A particle in a nonomino

A B · ·
C D E F
G H · I

A to I are unit squares. Bound the lowest eigenvalue λ of the continuum −∇² in the lettered region, with ψ = 0 on its walls. Then bound the probabilities of some well-occupied squares.

Bounds, including those on probabilities, are rounded outwards (lower ones down, upper ones up). Gaps and the probabilities' ranges come from the printed bounds.

Enlarging the region lowers λ, so the enclosing 4×3 box gives λ ≥ π²(1/16 + 1/9) ≥ 1.713. Rounding it into a disc of the same area 9 also lowers it (Faber–Krahn), so λ ≥ 2.4048²π/9 ≥ 2.018. Along a wall-to-wall chord of length ℓ, the kinetic energy is at least π²/ℓ² per unit probability. Summed over the axis-parallel chords through a point, 1/ℓ² is 1/16 + 1/9 = 25/144 in C and D; 1/16 + 1/4 = 5/16 in F; 1/9 + 1/4 = 13/36 in A, B, G and H; 1/16 + 1 = 17/16 in E; 1/4 + 1 = 5/4 in I. So λ ≥ 25π²/144 ≥ 1.713.

The inscribed 2×3 rectangle ABCDGH gives λ ≤ 13π²/36 ≤ 3.565. A better trial state mixes the normalized ground states of two rectangles, each extended by zero: u₁ on ABCDGH (2×3, level 3.565) and u₂ on CDEF (4×1, level 10.49). Where they overlap, (∫uᵢuⱼ, ∫∇uᵢ·∇uⱼ) is (0.429, 0.737) for u₁u₂. These are rounded to the safe side, and ψ = 10u₁ + u₂ has ∫ψ² ≥ 109.58 and ∫|∇ψ|² ≤ 381.73, so λ ≤ 3.484.

Hersch's method gives each shared edge its own number p, and adds p∫ψ² over that edge to the energy on one side and −p∫ψ² on the other, which changes nothing in total. Each square then separates into intervals with these Robin coefficients at their ends (∞ at walls), and λ is at least the lowest square's level. The table gives each interval's two coefficients and its ground state, with rounded constants and coordinates measured within the square, and adds up the exact levels, each rounded down.

square | x ends: ground state | y ends: ground state | level ≥
A | (∞, −0.2): sin(1.43x) | (−0.6, ∞): sin(1.05(1−y)) | 2.05 + 1.10 = 3.15
B | (0.2, ∞): sin(1.69(1−x)) | (−0.9, ∞): sin(0.542(1−y)) | 2.85 + 0.29 = 3.14
C | (∞, −0.2): sin(1.43x) | (0.6, 0.6): cos(1.04y − 0.52) | 2.05 + 1.08 = 3.13
D | (0.2, 2.5): sin(1.26(1−x) + 0.47) | (0.9, 0.9): cos(1.25y − 0.62) | 1.58 + 1.55 = 3.13
E | (−2.5, 1.7): cosh(2.51(1−x) + 0.83) | (∞, ∞): sin(πy) | −6.29 + 9.86 = 3.57
F | (−1.7, ∞): sinh(1.55(1−x)) | (2.6, ∞): sin(2.40(1−y)) | −2.42 + 5.74 = 3.32
G | (∞, −0.2): sin(1.43x) | (∞, −0.6): sin(1.05y) | 2.05 + 1.10 = 3.15
H | (0.2, ∞): sin(1.69(1−x)) | (∞, −0.9): sin(0.542y) | 2.85 + 0.29 = 3.14
I | (∞, ∞): sin(πx) | (∞, −2.6): sinh(2.57y) | 9.86 − 6.61 = 3.25

Hence λ ≥ 3.13, set by C and D. Subdividing tightens this. Each row below uses the optimal p on its grid for the lower bound, and Rayleigh–Ritz with piecewise biquadratic functions for the upper one. Graded parts grow as 1:3:5:… from both ends.

parts per side | numbers p | functions | lower | upper | gap/upper | time
1 | 10 | 21 | 3.15 | 3.32 | 5.1% | 8 ms
2 equal | 56 | 113 | 3.18 | 3.30 | 3.6% | 20 ms
4 equal | 256 | 513 | 3.231 | 3.282 | 1.6% | 40 ms
8 equal | 1088 | 2177 | 3.254 | 3.278 | 0.73% | 0.1 s
8 graded | 1088 | 2177 | 3.265 | 3.276 | 0.34% | 0.1 s
16 graded | 4480 | 8961 | 3.2722 | 3.2753 | 0.095% | 0.5 s

The certificate's 3.13 closes 88% of the gap between Faber–Krahn's 2.018 and the upper bound 3.2753.

Add a potential ±v where the ground state has probability P. As a trial state it gives λ(±v) ≤ λ ± vP, so with λ ≤ 3.2753, Hersch's lower bounds on λ(+v) and λ(−v) confine P.

place | v | λ(+v) ≥ | λ(−v) ≥ | proved range of P | best trial state
D | 0.5 | 3.4461 | 3.0839 | 34.1% to 38.3% | 36.1%
C | 0.5 | 3.3989 | 3.1331 | 24.7% to 28.5% | 26.6%
B | 0.5 | 3.3164 | 3.2193 | 8.2% to 11.2% | 9.7%
A | 1 | 3.3458 | 3.1775 | 7.0% to 9.8% | 8.4%